Ground-state bootstrap of a star of quartic oscillators

On the whole of ℝ⁴, with ħ = 1, H = 0.5p_x² + 0.5p_y² + 0.5p_z² + 0.125p_w² + V and
  V = 0.1(x⁴ + y⁴ + z⁴ + w⁴) + 0.25(x²w² + x²y² + x²z²).
Bound the ground energy E₀ on both sides.

Bounds, including derived ones, are rounded outwards (lower ones down, upper ones up). Widths, growth factors and percentages come from the printed numbers, and keep two significant digits.

Expanded, V = 0.1x⁴ + 0.25x²y² + 0.25x²z² + 0.25x²w² + 0.1y⁴ + 0.1z⁴ + 0.1w⁴. The ground state is invariant under w → −w, z → −z, y → −y, x → −x and (y, z) → (z, y). The partial derivatives of V are
  V_x = 0.4x³ + 0.5xy² + 0.5xz² + 0.5xw²
  V_y = 0.5x²y + 0.4y³
  V_z = 0.5x²z + 0.4z³
  V_w = 0.5x²w + 0.4w³
Stationarity, ⟨[H, O]⟩ = 0, gives
  O = xp_x: ⟨p_x²⟩ = 0.4⟨x⁴⟩ + 0.5⟨x²y²⟩ + 0.5⟨x²z²⟩ + 0.5⟨x²w²⟩
  O = yp_y: ⟨p_y²⟩ = 0.5⟨x²y²⟩ + 0.4⟨y⁴⟩
  O = wp_w: ⟨p_w²⟩ = 2⟨x²w²⟩ + 1.6⟨w⁴⟩
So E₀ = ⟨ε⟩, with ε = 0.3x⁴ + 0.75x²y² + 0.75x²z² + 0.75x²w² + 0.3y⁴ + 0.3z⁴ + 0.3w⁴.

Every state has ⟨O†O⟩ ≥ 0, and the ground state also has ⟨O†[H, O]⟩ ≥ 0, as O cannot lower its energy. For O = ∂_x + W, with a polynomial W, these are ⟨P⟩ ≥ 0 and ⟨N⟩ ≥ 0, where
  P = xV_x + W² − W_x, N = ½V_xx − 2WV_x + 0.5W_x² + 0.5W_y² + 0.5W_z² + 0.125W_w², and likewise in the other variables, with their own ⟨p²⟩ from above as the first term of P.

From below:
  O = ∂_x + 0.8x: P₁ = 0.4x⁴ + 0.5x²y² + 0.5x²z² + 0.5x²w² + 0.64x² − 0.8
  O = ∂_y + 0.7y: P₂ = 0.5x²y² + 0.4y⁴ + 0.49y² − 0.7
  O = ∂_z + 0.7z: P₃ = 0.5x²z² + 0.4z⁴ + 0.49z² − 0.7
  O = ∂_w + 1.1w: P₄ = 2x²w² + 1.6w⁴ + 1.21w² − 1.1
  ε − 0.5P₁ − 0.5P₂ − 0.5P₃ − 0.125P₄ = 0.1x⁴ + 0.25x²y² + 0.25x²z² + 0.25x²w² + 0.1y⁴ + 0.1z⁴ + 0.1w⁴ − 0.32x² − 0.245y² − 0.245z² − 0.15125w² + 1.2375
This equals 0.87 + 0.14x²y² + 0.14x²z² + 0.19x²w² + vᵀGv, where the positive pivots of G's Gaussian elimination show that it is a sum of squares:
  v = (w², z², y², x², 1), G = [0.1, 0, 0, 0.03, −0.075625; 0, 0.1, 0, 0.055, −0.1225; 0, 0, 0.1, 0.055, −0.1225; 0.03, 0.055, 0.055, 0.1, −0.16; −0.075625, −0.1225, −0.1225, −0.16, 0.3675], pivots ≈ 0.10, 0.10, 0.10, 0.031, 0.010
Hence E₀ ≥ 0.87.

From above:
  O = ∂_x + 1.5x: N₅ = −1.2x⁴ − 1.5x²y² − 1.5x²z² − 1.5x²w² + 0.6x² + 0.25y² + 0.25z² + 0.25w² + 1.125
  O = ∂_y + 1.3y: N₆ = −1.3x²y² − 1.04y⁴ + 0.25x² + 0.6y² + 0.845
  O = ∂_z + 1.3z: N₇ = −1.3x²z² − 1.04z⁴ + 0.25x² + 0.6z² + 0.845
  O = ∂_w + 2.2w: N₈ = −2.2x²w² − 1.76w⁴ + 0.25x² + 0.6w² + 0.605
  −ε − 0.32N₅ − 0.39N₆ − 0.39N₇ − 0.24N₈ = 0.084x⁴ + 0.237x²y² + 0.237x²z² + 0.258x²w² + 0.1056y⁴ + 0.1056z⁴ + 0.1224w⁴ − 0.447x² − 0.314y² − 0.314z² − 0.224w² − 1.1643
This equals −1.78 + 0.12x²y² + 0.12x²z² + 0.17x²w² + vᵀGv:
  v = (w², z², y², x², 1), G = [0.1224, 0, 0, 0.044, −0.112; 0, 0.1056, 0, 0.0585, −0.157; 0, 0, 0.1056, 0.0585, −0.157; 0.044, 0.0585, 0.0585, 0.084, −0.2235; −0.112, −0.157, −0.157, −0.2235, 0.6157], pivots ≈ 0.12, 0.11, 0.11, 0.0034, 0.021
Hence E₀ ≤ 1.78.

Give weight 1 to x, y, z and w and weight 2 to each momentum. Both conditions, for all O up to a total weight, and stationarity, for products of two such O, form a semidefinite program in the moments. Its least and greatest ⟨H⟩ bound E₀, and its duals are checked exactly. The width between the bounds is relative to the zero-point energy, E₀ − min V ≈ 1.24.

constraints | free moments | lower | upper | width | seconds
⟨V⟩ with position moments only | 10 | 0 | none | — | 0.09
weight 2, without ⟨O†[H, O]⟩ ≥ 0 | 10 | 0.91 | none | — | 0.2
weight 2 (19 operators) | 10 | 0.91 | 1.75 | 0.68 | 0.2
weight 3 (55 operators) | 27 | 1.2424 | 1.275 | 0.026 | 0.7
weight 4 (140 operators) | 60 | 1.244825 | 1.24524 | 3.3×10⁻⁴ | 2
weight 5 (316 operators) | 127 | 1.24484141 | 1.24484228 | 7.0×10⁻⁷ | 11
weight 6 (660 operators) | 245 | 1.24484154 | 1.24484156 | 1.6×10⁻⁸ | 110

Trial states give E₀ ≤ 1.2514 (Hartree product) and E₀ ≤ 1.24484156 (15 oscillator states a variable). The bootstrap's upper bound passes the first at weight 4.

With constraints left out at weight 4, each bound's distance from the opposite end of the best interval, [1.24484154, 1.24484156], grows by the factor in brackets:

restriction | lower | upper
⟨O†O⟩ only without momenta | 1.06 (×11000) | 1.308 (×160)
⟨O†[H, O]⟩ ≥ 0 only to weight 3, stationarity kept | 1.2424 (×150) | 1.275 (×76)
⟨O†O⟩ only to weight 3 | 1.2426 (×140) | 1.2535 (×22)
no O of weight 4 acts on y or z | 1.2431 (×110) | 1.269 (×61)
no O of weight 4 acts on w | 1.24457 (×16) | 1.2501 (×13)

The same constraints bound other means. The further columns are uncertified.

mean of | certified at weight 4 | a loose optimum at weight 2, without ⟨O†[H, O]⟩ ≥ 0 | Hartree product state
x² | [0.46092, 0.46189] | 0.60 | 0.45
y² | [0.5540, 0.5552] | 0.74 | 0.55
w² | [0.32902, 0.32959] | 0.47 | 0.33
x²y² | [0.2352, 0.2364] | 0 within 10⁻⁴ | 0.25
z²w² | [0.1830, 0.1842] | 0.53 | 0.18
x⁴ | [0.6087, 0.6114] | 1.05 | 0.58
p_x² | [0.55037, 0.55084] | 0.42 | 0.56

O = w − 0.01x²w − 0.05w³ has zero mean, ⟨O[H, O]⟩ ≤ 0.1125 and ⟨O²⟩ ≥ 0.297, so E₁ − E₀ ≤ 0.379 (diagonalization gives 0.378). The variance of y is at least 0.554, so the dipole sum rule makes its polarizability at least 4 × 0.554² ≥ 1.227. A Gaussian with variances 0.45, 0.54, 0.54 and 0.32 gives E₀ ≤ 1.2624, above the best upper bound by 1.4% of the zero-point energy.